The scattering length of the potential e^(−r) + 30e^(−3r) in the s wave, bounded by its Born series

In the continuum in three dimensions, H = −∇² + g v(r) (ħ = 1, mass ½), with v(r) = e^(−r) + 30e^(−3r). At zero energy and ℓ = 0 the radial function R approaches 1 − a/r. How tightly do N Born terms confine a at g = −0.21 and g = 0.5, and what changes with v multiplied by e^(−r)?

Bounds are rounded outwards (lower ones down, upper ones up), as is the limit on the eigenvalues x, but coefficients in formulas go to the nearest. Percentages, except shares of μ, come from the printed numbers.

Expand r R = Σ(−g)ⁿfₙ from the free solution f₀ = r. Later orders are bounded and solve −fₙ₊₁″ = v fₙ with fₙ₊₁(0) = 0. Then a = m₀g − m₁g² + m₂g³ − …, with mₙ = fₙ₊₁(∞).

v f₀ = r e^(−r) + 30r e^(−3r)
f₁ = 38/9 − (2 + r)e^(−r) − (20/9 + 10r/3)e^(−3r)
m₀ = 38/9 ≈ 4.222222
v f₁ = 38e^(−r)/9 − (2 + r)e^(−2r) + 380e^(−3r)/3 − (560/9 + 100r/3)e^(−4r) − (200/3 + 100r)e^(−6r)
f₂ = 2125/216 − 38e^(−r)/9 + (3/4 + r/4)e^(−2r) − 380e^(−3r)/27 + (355/72 + 25r/12)e^(−4r) + (25/9 + 25r/9)e^(−6r)
m₁ = 2125/216 ≈ 9.837963
v f₂ = 2125e^(−r)/216 − 38e^(−2r)/9 + (2663/9 + r/4)e^(−3r) − 3800e^(−4r)/27 + (1975/72 + 115r/12)e^(−5r) − 3800e^(−6r)/9 + (5425/36 + 1175r/18)e^(−7r) + (250/3 + 250r/3)e^(−9r)
f₃ = 508535378/18753525 − 2125e^(−r)/216 + 19e^(−2r)/18 − (5329/162 + r/36)e^(−3r) + 475e^(−4r)/54 − (2251/1800 + 23r/60)e^(−5r) + 950e^(−6r)/81 − (14225/4116 + 1175r/882)e^(−7r) − (2750/2187 + 250r/243)e^(−9r)
m₂ ≈ 27.11679
m₃ ≈ 76.67016, m₄ ≈ 217.7959, m₅ ≈ 619.2682

These are moments of a positive measure μ on the eigenvalues x of the Birman–Schwinger kernel K = √v (−∇²)⁻¹ √v, and a = ∫ g dμ/(1 + gx). Here Tr K = 13/3 ≈ 4.3333 and Tr K² = 77/9 ≈ 8.5556, which exceeds each x², so 0 < x < 1/0.34. For g > −0.34, Jensen's inequality for dμ shows that (38g/9)/(1 + 2125g/912) is below a for repulsion and above it for attraction. For x dμ it gives a ≤ 38g/9 − (2125g²/216)/(1 + 2.75634g). For (1 − 0.34x)dμ, whose mean is (m₁ − 0.34m₂)/(m₀ − 0.34m₁) ≈ 0.704713, it gives a ≥ 1.15376g/(1 + 0.704713g) + 3.06846g/(1 + 50g/17). With m₀m₂ − m₁² ≈ 17.708, m₀m₃ − m₁m₂ ≈ 56.944 and m₁m₃ − m₂² ≈ 18.958, the two-point Gauss rule sharpens the first formula to (38g/9 + 3.73996g²)/(1 + 3.21582g + 1.07061g²). Decimals are shown rounded, while these formulas, the Born sums and the bounds use unrounded ones. The tables use such rules for N moments, fixing nodes at the ends of the range as needed (Radau, Lobatto), and gaps are relative to a as found by direct integration.

At g = −0.21 the sector has no bound state, since 0.21 < 0.34:
N | Born sum | lower | upper | gap
1 | −0.8867 | −2.32 | −0.88 | 74%
2 | −1.321 | −2.022 | −1.73 | 15%
3 | −1.572 | −1.970 | −1.916 | 2.8%
4 | −1.721 | −1.953 | −1.94071 | 0.63%
5 | −1.810 | −1.9427 | −1.941538 | 0.060%
6 | −1.863 | −1.941632 | −1.94157613 | 0.0029%
Direct integration (uncertified) gives −1.94157680, so the four-term sum misses by 11% and the Gauss rule by 0.045%.

At g = 0.5 the series diverges, its radius being below m₀/m₁ ≈ 0.4292:
N | Born sum | lower | upper | gap
1 | 2.111 | 0.85 | 2.12 | 120%
2 | −0.3484 | 0.975 | 1.116 | 13%
3 | 3.041 | 1.047 | 1.077 | 2.8%
4 | −1.751 | 1.05930 | 1.0659 | 0.62%
5 | 5.055 | 1.05973 | 1.060269 | 0.051%
6 | −4.621 | 1.0601856 | 1.060232 | 0.0044%
Direct integration (uncertified) gives 1.0601883, so the upper bound has 87% of the slack at N = 4.

With v multiplied by e^(−r):
v f₀ = r e^(−2r) + 30r e^(−4r)
f₁ = 19/16 − (1/4 + r/4)e^(−2r) − (15/16 + 15r/8)e^(−4r)
m₀ = 19/16 = 1.1875
v f₁ = 19e^(−2r)/16 + (283/8 − r/4)e^(−4r) − (135/16 + 75r/8)e^(−6r) − (225/8 + 225r/4)e^(−8r)
f₂ = 14005/9216 − 19e^(−2r)/64 − (141/64 − r/64)e^(−4r) + (185/576 + 25r/96)e^(−6r) + (675/1024 + 225r/256)e^(−8r)
m₁ = 14005/9216 ≈ 1.519640
v f₂ = 14005e^(−2r)/9216 + 69569e^(−4r)/1536 − (711/64 − r/64)e^(−6r) − (37885/576 − 35r/48)e^(−8r) + (31625/3072 + 2225r/256)e^(−10r) + (10125/512 + 3375r/128)e^(−12r)
f₃ = 1197467/552960 − 14005e^(−2r)/36864 − 69569e^(−4r)/24576 + (533/1728 − r/2304)e^(−6r) + (9445/9216 − 35r/3072)e^(−8r) − (7393/61440 + 89r/1024)e^(−10r) − (1375/8192 + 375r/2048)e^(−12r)
m₂ = 1197467/552960 ≈ 2.165558
m₃ ≈ 3.131990
Now Tr K = 17/8 = 2.125 and Tr K² = 847/384 ≈ 2.2057, so 0 < x < 1/0.67. For g > −0.67, 0.232572g/(1 + 0.405783g) + 0.954928g/(1 + 100g/67) ≤ a ≤ 19g/16 − (14005g²/9216)/(1 + 1.42505g). At g = −0.21 that is −0.34548 ≤ a ≤ −0.34501, around the integrated −0.3452048, a gap of 0.14% instead of 2.8%. The Gauss rule (19g/16 + 0.419736g²)/(1 + 1.63316g + 0.266320g²) gives a ≤ −0.3452019. Numerically, the largest x is 1/0.6893 instead of 1/0.3516, and its share of μ 86% instead of 79%.